A donor in a prolate valley and a parabolic well

The masses along x, y and z are 1, 1 and 10. In effective atomic units H = ½p_x² + ½p_y² + 0.05p_z² + 0.05z² − 1/r. Enclose E, the lowest level with L_z = m = 0 and even parity under z → −z, in the 3D continuum.

Bounds are rounded outwards (lower ones down, upper ones up). Gaps and percentages come from the printed numbers.

Without the attraction the spectrum starts at E₀ = 0.05, the zero-point energy of the well.

Lowering every inverse mass to 0.1 and dropping the harmonic term leaves a Coulomb level with n = 1, so E ≥ −1/(2·0.1·1²) ≥ −5.0000. The kinetic energy contains 0.05(p_x² + p_y² + p_z²) and 0.45(p_x² + p_y²). Each can take part of the charge, as a Coulomb problem in 3 and 2 dimensions with n ≥ 1 and 1/2. Shares in the ratio 0.1 : 0.225 give E ≥ −1/0.65 ≥ −1.5385. From above, the trial function e^(−λr) with nℓ = 1s has ⟨H⟩ = 0.35λ² − λ + 0.05/λ², and λ = 1.5 gives E ≤ −0.6902.

To prove E ≥ ε, show that H − ε has no negative eigenvalue. For a share t of the kinetic energy, write H − ε = [t(p² + λ²)/2 − 1/r] + W. The bracket is diagonal in the Sturmians, which are Coulomb functions with the common exponent λ and ⟨1/r⟩ = 1. Its entries are tλn − 1, with n = radial nodes + ℓ + 1, so only the first few are negative. W is a sum of squares ‖Xψ‖². Projecting each Xψ on a few Sturmians can only lower it, and leaves a finite matrix (Bazley–Fox).

Take t = 0.1, λ = 5.6 and ε = −1.5681, so that W = 0.45(p_x² + p_y²) + 0.05z² + 0.0001. Drop the last term, which is positive. Let c₁ to c₈ be ψ's coefficients on (nℓ) = 1s, 2s, 3s, 3d, 4s, 4d, 5s, 5d. The bracket is nonnegative on all others, and on these it gives
  −0.44c₁² + 0.12c₂² + 0.68c₃² + 0.68c₄² + 1.24c₅² + 1.24c₆² + 1.8c₇² + 1.8c₈².
Projected on n ≤ 3, the term in p_x² + p_y² adds
  1.512(c₁ + (√2/3)c₂ − (√3/3)c₃ + (√6/3)c₄ − (1/3)c₅ + (1/3)c₆)²
  + 1.680(c₂ − (√2/2)c₅ + (√2/2)c₆)².
The term in z² adds
  2.847e-4(c₁ − (3√2/2)c₂ + √3 c₃ + √6 c₄ − (1/2)c₅ − c₆)²
  + 7.118e-4(c₂ − 2.449c₃ − (4√3/5)c₄ + 2.121c₅ + 2.546c₆ − 0.6325c₇ − 1.058c₈)².
The sum has the diagonal 1.07, 2.14, 1.19, 1.69, 2.25, 2.25, 1.80, 1.80. Eliminating c₈ down to c₁ gives the pivots 1.80, 1.80, 2.25, 1.80, 1.59, 0.882, 0.853, 0.0034. With no negative pivots, E ≥ −1.5681.

Now every square is projected on n ≤ N + 1 and ℓ ≤ max ℓ + 1. The upper bound is Rayleigh–Ritz's on n ≤ N, with its own λ, and both are checked in interval arithmetic.
N | max ℓ | functions | λ | t | lower | upper | gap/binding | seconds, given λ
1 | 0 | 1 | 6 | 0.091 | −1.64 | −0.69 | 0.98 | 0.08
2 | 1 | 2 | 5.5 | 0.099 | −1.57 | −0.69 | 0.91 | 0.07
3 | 2 | 4 | 4.5 | 0.099 | −1.07 | −0.851 | 0.23 | 0.07
5 | 4 | 9 | 4.5 | 0.094 | −0.953 | −0.897 | 0.058 | 0.04
7 | 6 | 16 | 5 | 0.075 | −0.931 | −0.9125 | 0.019 | 0.09
10 | 9 | 30 | 5 | 0.074 | −0.9230 | −0.9164 | 0.0068 | 0.09
14 | 13 | 56 | 6 | 0.052 | −0.9196 | −0.91811 | 0.0015 | 0.05
20 | 17 | 108 | 8 | 0.029 | −0.91868 | −0.918351 | 3.4e-4 | 0.08
28 | 21 | 198 | 10 | 0.019 | −0.918468 | −0.918384 | 8.7e-5 | 0.1
40 | 27 | 378 | 12 | 0.013 | −0.918410 | −0.9183891 | 2.2e-5 | 0.3
55 | 35 | 684 | 15 | 0.0085 | −0.9183957 | −0.9183898 | 6.1e-6 | 2
The binding energy obeys 0.9683898 ≤ E₀ − E ≤ 0.9683957, and relative gaps use its lower end. The earlier lower bounds fall short of the best upper one by 421% (heaviest mass), 64% (split charge) and 67% (the worked projection).

At N = 28 and ε = −0.918468, W = 0.4905(p_x² + p_y²) + 0.0405|p_z − iz|² + 0.0095z² + 0.008968. Without the term in p_x² + p_y², the bound is −15; without |p_z − iz|², the bound is −1.19; without z², the bound is −0.91922.

Keeping only the lowest angular momenta, at N = 28 and the same λ, with t searched afresh:
max ℓ | its weight in ψ at N = 55 (uncertified) | lower | upper
0 | 0.8243 | −1.69 | −0.69
2 | 0.1469 | −1.03 | −0.860
4 | 0.0237 | −0.936 | −0.904
6 | 0.0041 | −0.9217 | −0.9151
8 | 7.6e-4 | −0.91913 | −0.91763

The best Ritz function's moments (uncertified), with the first trial's in brackets, are ⟨1/r⟩ ≈ 1.85 (1.50), ⟨x² + y²⟩ ≈ 0.928 (0.889), ⟨z²⟩ ≈ 0.0786 (0.444), ⟨p_x² + p_y²⟩ ≈ 1.48 (1.50) and ⟨p_z²⟩ ≈ 3.85 (0.750).

Other levels, bounded the same way:
sector | level | lower | upper | level − E ≥ | ≤
m = 1, even in z | 1 | −0.14783 | −0.14781 | 0.77055 | 0.77059
m = 2, even in z | 1 | −0.02837 | −0.02801 | 0.89001 | 0.89039

Varying the coefficient of z²:
coefficient of z² | E₀ | binding at least | at most
0.008 | 0.02 | 0.94173 | 0.94176
0.032 | 0.04 | 0.95981 | 0.95984
0.05 | 0.05 | 0.96838 | 0.96840
0.128 | 0.08 | 0.99239 | 0.99242